A two-electron CdSe quantum dot in a magnetic field

Two electrons move in a continuous plane with ħω₀ = 5 meV of parabolic confinement and a perpendicular field of 4 T. CdSe is modelled by one band with m* = 0.13, dielectric constant 9.5 and |g*| = 0.7, taking 1 hartree = 27211.4 meV and μ_B = 0.057884 meV/T as exact. Is the ground state a singlet or a triplet?

Bounds on ε, on energies and on the fields at which levels change order are rounded outwards (lower ones down, upper ones up). Percentages come from the printed bounds.

In meV, ½ħω_c = 0.057884 × 4/0.13 = 1.7810, ħω = √(5² + 1.7810²) = 5.3077, and the effective hartree is 27211.4 × 0.13/9.5² = 39.196. So the relative motion is p² + r²/4 + λ/r with λ = √(39.196/5.3077) = 2.7175. If λ/r raises its lowest level of angular momentum m by ε, the energy is 5.3077(2 + m + ε) − 1.7810m, less 0.7 × 0.057884 × 4 = 0.1621 for the triplets of odd m. Only m ≥ 0 can win.

In the free state, Bazley gives ε ≥ min(λ/⟨r⟩, 2), and first order ε ≤ λ⟨r⟩/(2m + 1). The tangent 1/r ≥ 3/2a − r²/2a³ leaves an oscillator.
m | ⟨r⟩ | Bazley | a | tangent | first order
0 | √(π/2) | 2.000 | 2 | 2.0381 + 1(√0.3206 − 1), so 1.604 | 3.406
1 | (3/2)√(π/2) | 1.445 | 2.3 | 1.7723 + 2(√0.5533 − 1), so 1.259 | 1.703
2 | (15/8)√(π/2) | 1.156 | 2.7 | 1.5097 + 3(√0.7239 − 1), so 1.062 | 1.278

Now let f be that state times n powers of r. Rayleigh–Ritz gives upper bounds, and the inner projection λ/r ≥ λ|g⟩⟨g|r|g⟩⁻¹⟨g|, on the functions g = (free Hamiltonian − energy)f, gives lower ones.
m | at λ = 0 | simple bounds | n = 8
0 | 10.615 | [21.230, 28.694] | [22.06851, 22.06852]
1 | 13.980 | [21.649, 23.020] | [21.98215, 21.98216]
2 | 17.669 | [23.804, 24.453] | [24.05600, 24.05601]
The tangent at a = 3 puts m = 3 above 25.988 even with the Zeeman term, and rises by about 3.0 for each further m. So the ground state is the m = 1 triplet, with the m = 0 singlet 0.08635 to 0.08637 meV higher. Of the listed m, the simple bounds would leave m = 0 and 1 open.

The first five m have these energies at other fields, where a higher m may lie lower.
B (T) | ħω | λ | m = 0 | m = 1 | m = 2 | m = 3 | m = 4
0 | √(25 + 0²) = 5.000 | 2.800 | [21.025, 21.026] | [22.742, 22.743] | [26.188, 26.189] | [30.280, 30.281] | [34.674, 34.675]
1 | √(25 + 0.4453²) = 5.020 | 2.794 | [21.093, 21.094] | [22.332, 22.333] | [25.390, 25.391] | [29.014, 29.015] | [33.021, 33.022]
2 | √(25 + 0.8905²) = 5.079 | 2.778 | [21.293, 21.294] | [22.073, 22.074] | [24.773, 24.774] | [27.964, 27.965] | [31.622, 31.623]
6 | √(25 + 2.672²) = 5.669 | 2.629 | [23.280, 23.281] | [22.390, 22.391] | [23.945, 23.946] | [25.722, 25.723] | [28.312, 28.313]
8 | √(25 + 3.562²) = 6.139 | 2.527 | [24.839, 24.840] | [23.200, 23.201] | [24.328, 24.329] | [25.557, 25.558] | [27.778, 27.779]
12 | √(25 + 5.343²) = 7.318 | 2.314 | [28.671, 28.672] | [25.669, 25.670] | [26.146, 26.147] | [26.501, 26.502] | [28.213, 28.214]

These selected pairs of levels provably change order:
m | n | between (T) | width/upper end | time
0 and 1 | 2 | 3.20 and 5.47 | 41% | 0.43 s
0 and 1 | 3 | 3.7931 and 3.7946 | 0.040% | 0.25 s
0 and 1 | 4 | 3.79373 and 3.79376 | 0.00079% | 0.24 s
1 and 3 | 8 | 14.82364 and 14.82365 | 6.7×10⁻⁵% | 0.26 s
1 and 2 | 8 | 16.16700 and 16.16701 | 6.2×10⁻⁵% | 0.28 s